Intermediate Hamiltonians for the Haken exciton potential in two dimensions

In the continuum in two dimensions, H = −½∇² + V(r) in atomic units, with V(r) = −(1 + 0.25(e^(−0.5r) + e^(−r)))/r. Bound the lowest level E with |m| = 1 and with |m| = 2, by splitting off a solvable Coulomb Hamiltonian H₀ and projecting the rest on N functions. Errors, in brackets, are relative to the binding energy.

Bounds are rounded outwards (lower ones down, upper ones up), and the Sturmians' κ and Z in the safe direction. Errors come from the printed numbers.

Write H = H₀ + W with W > 0. By Cauchy–Schwarz, W ≥ Σ|i⟩(B⁻¹)ᵢⱼ⟨j| for any N functions, where Bᵢⱼ = ⟨i|1/W|j⟩. Bazley takes H₀'s lowest eigenstates, so the levels are bounded below by those of an N×N matrix, but capped at the first level of H₀ that is left out. Ritz's upper bound uses ⟨i|W|j⟩ in place of B⁻¹. Integrals and eigenvalues are enclosed in interval arithmetic, and errors are measured from the middle of a validated node count's interval. The tables give that matrix's lowest eigenvalue, the cap, and the resulting bounds.

For |m| = 1, −0.30727857 < E < −0.30727856, and the next level is between −0.09348 and −0.09347. The base potential −1.5/r leaves W = 0.25(2 − e^(−0.5r) − e^(−r))/r. H₀'s levels begin −0.5, −0.18 and −9/98, and its first two reduced radial functions are r^(3/2) e^(−r) and (1 − 2r/5)r^(3/2) e^(−3r/5). In the first, ⟨1/W⟩ ≈ 5.41741, whose inverse 0.184590 replaces ⟨W⟩ = 2011/10125 ≈ 0.198617. For N = 2, with normalized functions, B ≈ [[5.417411, −1.214633], [−1.214633, 12.45931]] and B⁻¹ ≈ [[0.188715, 0.0183974], [0.0183974, 0.0820548]].
N | matrix's lowest | cap | lower | Ritz | lower, next level
1 | −0.31541 | −0.18 | −0.3155 (2.7%) | −0.3013 (1.9%) | −0.1800 (93%)
2 | −0.31286 | −9/98 | −0.3129 (1.8%) | −0.3052 (0.68%) | −0.0964 (3.1%)
3 | −0.31223 | −1/18 | −0.3123 (1.6%) | −0.3057 (0.51%) | −0.0961 (2.8%)
4 | −0.31196 | −9/242 | −0.3120 (1.5%) | −0.3059 (0.45%) | −0.0958 (2.5%)
6 | −0.31175 | −0.02 | −0.3118 (1.5%) | −0.3060 (0.42%) | −0.0956 (2.3%)

Bound Coulomb states are not complete, but the Sturmians Sₙ, which are r^(3/2) e^(−κr) times Laguerre polynomials orthonormal in the weight 1/r, are. With a base −Z/r, they make H₀ + ½κ² diagonal, with entries κ(n + 1.5) − Z for n = 0, 1, …. Projecting W on Sₙ/r then proves E ≥ −½κ² if that diagonal plus B⁻¹ is positive, and no omitted entry is negative. Any Z ≥ 1.5 keeps W positive, and Z is taken about as large as the omitted entries allow. The Ritz column uses its own κ, at which −½κ² is its result. For N = 1, κ = 0.7855 and Z = 1.96 give the entries −0.78175 and 0.00375, and B⁻¹ ≈ 0.781764 lifts the first to 0.000014. For N = 2, κ = 0.7841 and Z = 2.7 give the entries −1.52385, −0.73975 and 0.04435. Then B ≈ [[0.654374686, 0.0363207212], [0.0363207212, 0.641412883]], and the sum [[0.00914468, −0.0868075], [−0.0868075, 0.824224]] has determinant 1.7×10⁻⁶.
N | κ | Z | lower | Sturmian Ritz | time
1 | 0.7855 | 1.96 | −0.3086 (0.43%) | −0.3013 (1.9%) | 50 ms
2 | 0.7841 | 2.7 | −0.30741 (0.043%) | −0.30630 (0.32%) | 0.1 s
3 | 0.783955 | 3.5 | −0.307293 (0.0047%) | −0.30712 (0.052%) | 0.2 s
4 | 0.7839394 | 4.3 | −0.3072805 (0.00063%) | −0.307250 (0.0093%) | 0.2 s
From below, one Sturmian beats the best result with six bound states.

For |m| = 2, −0.084942136 < E < −0.084942135, and the next level is between −0.042503 and −0.042502. With the base −1.5/r, H₀'s levels begin −0.18, −9/98 and −1/18, and its first two reduced radial functions are r^(5/2) e^(−3r/5) and (1 − 6r/35)r^(5/2) e^(−3r/7). In the first, ⟨1/W⟩ ≈ 10.57745, whose inverse 0.0945407 replaces ⟨W⟩ ≈ 0.106588. For N = 2, with normalized functions, B ≈ [[10.57745, −3.167803], [−3.167803, 22.16819]] and B⁻¹ ≈ [[0.0987676, 0.0141138], [0.0141138, 0.0471265]].
N | matrix's lowest | cap | lower | Ritz | lower, next level
1 | −0.085459 | −9/98 | −0.0919 (8.2%) | −0.0734 (14%) | −0.0919 (116%)
2 | −0.08605 | −1/18 | −0.0861 (1.4%) | −0.0838 (1.3%) | −0.0556 (31%)
3 | −0.085914 | −9/242 | −0.08592 (1.2%) | −0.08425 (0.81%) | −0.04304 (1.3%)
4 | −0.085842 | −9/338 | −0.08585 (1.1%) | −0.08438 (0.66%) | −0.04303 (1.2%)
6 | −0.085775 | −9/578 | −0.08578 (0.99%) | −0.08447 (0.56%) | −0.04300 (1.2%)
The cap sets the lower bound on E at N = 1.

The deeper base −3.5/r, tuned for N = 6, has the levels −0.98, −0.5 and −49/162. In its lowest state, ⟨1/W⟩ ≈ 0.896595, whose inverse 1.11533 replaces ⟨W⟩ ≈ 1.30802. For N = 2, with normalized functions, B ≈ [[0.896595, −0.284423], [−0.284423, 1.90699]] and B⁻¹ ≈ [[1.17072, 0.174610], [0.174610, 0.550429]].
N | matrix's lowest | cap | lower | Ritz | lower, next level
1 | 0.1353 | −0.5 | −0.500 (489%) | 0.329 (487%) | −0.500 (1080%)
2 | −0.06760 | −49/162 | −0.303 (257%) | −0.0587 (31%) | −0.303 (613%)
3 | −0.084288 | −49/242 | −0.203 (139%) | −0.0835 (1.7%) | −0.203 (378%)
4 | −0.0850010 | −49/338 | −0.1450 (71%) | −0.084862 (0.094%) | −0.145 (241%)
6 | −0.08500402 | −49/578 | −0.085005 (0.074%) | −0.084866 (0.090%) | −0.0848 (99.5%)
The cap sets the lower bound on E at N = 1, 2, 3 and 4.

With Sturmians, the entries are κ(n + 2.5) − Z. For N = 1, κ = 0.429 and Z = 1.5 give the entries −0.4275 and 0.0015, and B⁻¹ ≈ 0.465823 lifts the first to 0.038. For N = 2, κ = 0.41228 and Z = 1.85 give the entries −0.8193, −0.40702 and 0.00526. Then B ≈ [[1.2191900, 0.040547897], [0.040547897, 1.2310377]], and the sum [[0.0018162, −0.027046], [−0.027046, 0.40619]] has determinant 6.2×10⁻⁶.
N | κ | Z | lower | Sturmian Ritz | time
1 | 0.429 | 1.5 | −0.0921 (8.4%) | −0.08453 (0.49%) | 40 ms
2 | 0.41228 | 1.85 | −0.084988 (0.054%) | −0.08480 (0.17%) | 0.1 s
3 | 0.412194 | 2.26 | −0.0849520 (0.012%) | −0.084892 (0.059%) | 0.2 s
4 | 0.4121786 | 2.6 | −0.0849456 (0.0041%) | −0.084925 (0.020%) | 0.3 s
6 | 0.41217077 | 3.5 | −0.08494238 (0.00029%) | −0.0849399 (0.0026%) | 0.4 s
From below, two Sturmians beat the best result with six bound states.